Deep tunnelling of CD₃ in 2-methylindole

The CD₃ group of 2-methylindole (SMILES Cc1cc2ccccc2[nH]1) turns about its C–C bond. In cm⁻¹, on 2π-periodic functions,

H = −2.77 d²/dφ² + V, V = 350(1 − cos 3φ)/2 − 25(1 − cos 6φ)/2.

V was fitted to MP2/def2-TZVP energies along a relaxed scan, and F = 2.77 comes from the reduced moment of inertia; the rounded numbers define H.

The ground state, of energy E₀, has period 2π/3. The lowest level whose state gains a phase exp(2πi/3) over that angle lies higher by δ. Bound δ without subtracting two energies. All claims are about this model, not about experiment.

Bounds on E₀, δ and the integrals M and R are rounded outwards (lower ones down, upper ones up), but the tabulated q± and ψ± to the nearest. Ratios, percentages and bounds on δ come from the printed numbers.

Put θ = 3φ, let ψ be the ground state, and write M = ∫ψ² dθ and R = ∫ψ⁻² dθ over one period. Write the other state as fψ, with f(θ + 2π) = exp(2πi/3)f(θ). Then δ = min 24.93∫ψ²|f′|²/∫ψ²|f|². Over any period f changes by √3|f|, so by Cauchy–Schwarz 3|f|² ≤ R∫ψ²|f′|², and δ ≥ 74.79/(MR). Since 4·25 < 350, V rises all the way from θ = 0 to π, and ψ falls. Now try f = 1 + (exp(2πi/3) − 1)t, with t(θ) = R⁻¹∫₀^θ ψ⁻². It has |f|² = 1 − 3t(1 − t), and ψ²t ≤ θ/R up to π, so ∫ψ²|f|² ≥ M − 3π²/R and δ ≤ 74.79/(MR − 3π²).

A rough E₀ is enough. With c = cos θ, exp(1.5c) has local energy 93.9075 − 137.605c + 81.0925c² ≥ 35.5, which is Barta's lower bound. The state cos^6(θ/2) has ⟨c⟩ = 6/7 and energy 24.93·6²/44 + 350/14 − 25·13/(7·8) ≈ 20.40 + 25.00 − 5.80. So 35.5 ≤ E₀ ≤ 39.6.

Start at the barrier top with ψ = 1, ψ′ = 0, and follow ψ″ = qψ, q = (V − E₀)/24.93, into the well. By Sturm's comparison a larger q makes ψ larger. On 6 steps of 30°, use q₊ = (max V − 35.5)/24.93 or q₋ = (min V − 39.6)/24.93, with values of ψ± at each step's end:

θ | V | q₋ | q₊ | ψ₋ | ψ₊
180° to 150° | 350.0 to 320.3 | 11.26 | 12.62 | 2.98 | 3.29
150° to 120° | 320.3 to 243.8 | 8.189 | 11.42 | 14.0 | 19.3
120° to 90° | 243.8 to 150.0 | 4.428 | 8.353 | 49.1 | 94.8
90° to 60° | 150.0 to 68.8 | 1.169 | 4.593 | 116 | 338
60° to 30° | 68.8 to 17.2 | −0.8987 | 1.334 | 181 | 817
30° to 0° | 17.2 to 0.0 | −1.588 | −0.7342 | held | 1310

The first entries are cosh(3.356π/6) and cosh(3.552π/6). ψ₋ is held constant from the step on which it would turn down, since the true ψ keeps rising. Integrating exactly, M ≤ 2∫ψ₊² ≤ 1650000 and R ≤ 2∫ψ₋⁻² ≤ 0.600, which already proves δ ≥ 7.55×10⁻⁵ cm⁻¹. The table refines the steps, and its starred rows use 39.438 ≤ E₀ ≤ 39.439, from 9 plane waves and a Schur complement.

steps | M | R | δ | upper/lower | time
6 | [66600, 1650000] | [0.563, 0.600] | [7.55×10⁻⁵, 0.00200] | 26 | <1 ms
20 | [215000, 635000] | [0.5655, 0.5748] | [0.000204, 0.000616] | 3.0 | 2 ms
100 | [311000, 449000] | [0.5668, 0.5717] | [0.000291, 0.000425] | 1.46 | 9 ms
500 | [334000, 418000] | [0.5671, 0.5713] | [0.000313, 0.000395] | 1.26 | 40 ms
2500 | [339000, 413000] | [0.5672, 0.5712] | [0.000317, 0.000390] | 1.23 | 200 ms
2500* | [341800, 344300] | [0.570964, 0.571004] | [0.0003804, 0.0003833] | 1.0076 | 200 ms
20000* | [342890, 343220] | [0.5709808, 0.5709867] | [0.00038163, 0.00038207] | 1.0012 | 1.4 s

At 2500 steps the rough E₀ accounts for 96% of ln(upper/lower). In the end E₀ is known to 0.001 cm⁻¹ and δ to 4.4×10⁻⁷, or 0.12% of itself; subtraction would need both levels to 9 digits (uncertified, it gives 0.00038183). Half a tunnelling period of the CD₃ group in 2-methylindole is about 4.4×10⁻⁸ s. Mathieu's deep-well formula 149.58·√(2/π)·s^(3/4)·exp(−4√s), with s = 350/24.93 ≈ 14.0393 and the term −25(1 − cos 6φ)/2 ignored, gives 0.000268, or 0.702 times the lower bound.

Gaps and ratios use the printed bounds unless stated. Intermediate decimals and uncertified values are each rounded from full precision. The final bounds are the row with 20000 steps, and the worked staircase is the first row.